Glauber dynamics of the hard-core gas on the two-leg ladder

Every site of the two-leg ladder (each site has 2 leg bonds and 1 rung bond) has a particle (●) or none (○). A configuration's weight has a factor 0 per bond with both ends occupied. At rate 1 each site is redrawn given the rest. Bound the generator's least nonzero decay rate Δ, for all large periodic systems whose length is a multiple of 6 cells.

All bounds and ranges are rounded outwards (lower limits down, upper ones up). The percentage width comes from the printed bounds.

Dobrushin's bound. A one-site difference between two coupled copies heals at rate 1. It spreads to a neighbour no faster than its influence, the total variation by which it changes that neighbour's law. So Δ ≥ 1 − Σ influence. Throughout, outside neighbours are treated as independent, even if shared or adjacent, which only adds cases. A site's law, as one neighbour (the partner) changes, with one row for each value of its odds:
other neighbours | odds ●:○ without the partner | P(●) if the partner is ●, ○ | influence
leg bond:
leg ●, rung ● | 0:1 | 0, 0 | 0
leg ○, rung ○ | 1:1 | 0, 1/2 | 1/2
rung bond:
leg ●● | 0:1 | 0, 0 | 0
leg ○○ | 1:1 | 0, 1/2 | 1/2
Here 1 − (2·1/2 + 1·1/2) is −1/2, so it fails.

Pairs. Minus the generator is a sum H of projectors hₓ = 1 − (conditional average over site x), which commute unless adjacent, so H² ≥ H + Σ{h,h′} over bonds. Also {h,h′} ≥ −c(h + h′), with c the two sites' maximal correlation given the rest. The largest distinct values:
bond | their odds without each other | joint weights | c²
leg | 1:1, 1:1 | [[0,1], [1,1]] | 1²/(1·2·1·2) = 1/4
rung | 1:1, 1:1 | [[0,1], [1,1]] | 1²/(1·2·1·2) = 1/4
So the largest c on each bond equals the largest influence, and this gains nothing on Dobrushin.

Clusters. A semidefinite program shares the products in H² among the bonds and the connected sets of k sites, so that each set's Σb{h,h′} + Σah is ≥ 0 for every boundary. Then Δ ≥ 1 − Σa, summed over the sets that contain a site.
k | shapes | boundary cases | Δ ≥ (each a constant) | Δ ≥ (each a depends on the neighbours) | unknowns in the latter | seconds
2 | 2 | 4 | fails (≈ −0.50) | fails (≈ −0.50) | 2 | 0.01
3 | 2 | 16 | fails (≈ −0.12) | fails (≈ −0.12) | 12 | 0.02
4 | 5 | 49 | 0.0571 | 0.0571 | 35 | 0.07
5 | 6 | 136 | 0.115 | 0.115 | 80 | 0.4
Without the positive products of non-neighbours, k = 5 gives none.

Upper bound. Δ ≤ ⟨H²⟩/⟨H⟩ for any test function. Take Σεₓuₓ, with u = 1, 0 on ●, ○ and ε alternating in sign. With dₓ = hₓuₓ, the ratio is 1 + 2Σ_bonds Re(ε*ε′)⟨dd′⟩/Σ_sites |ε|²⟨d²⟩. Each average lies between its extremes over all boundary conditions of a surrounding patch:
patch | ⟨d²⟩ | ⟨dd′⟩ leg | ⟨dd′⟩ rung | Δ ≤
6 sites (0.02 s) | 0.055 to 0.223 | 0.0124 to 0.0834 | 0.0147 to 0.0834 | 0.823
10 sites (0.03 s) | 0.089 to 0.161 | 0.0124 to 0.0337 | 0.0147 to 0.0228 | 0.755
14 sites (0.05 s) | 0.11 to 0.141 | 0.0229 to 0.0337 | 0.0212 to 0.0228 | 0.525
20 sites (1 s) | 0.122 to 0.132 | 0.0246 to 0.0272 | 0.0213 to 0.0215 | 0.466
Per cell, the last is 1 + (−4·0.0246 − 2·0.0213)/(2·0.132). So 0.115 ≤ Δ ≤ 0.466, a width of 75% of the upper bound.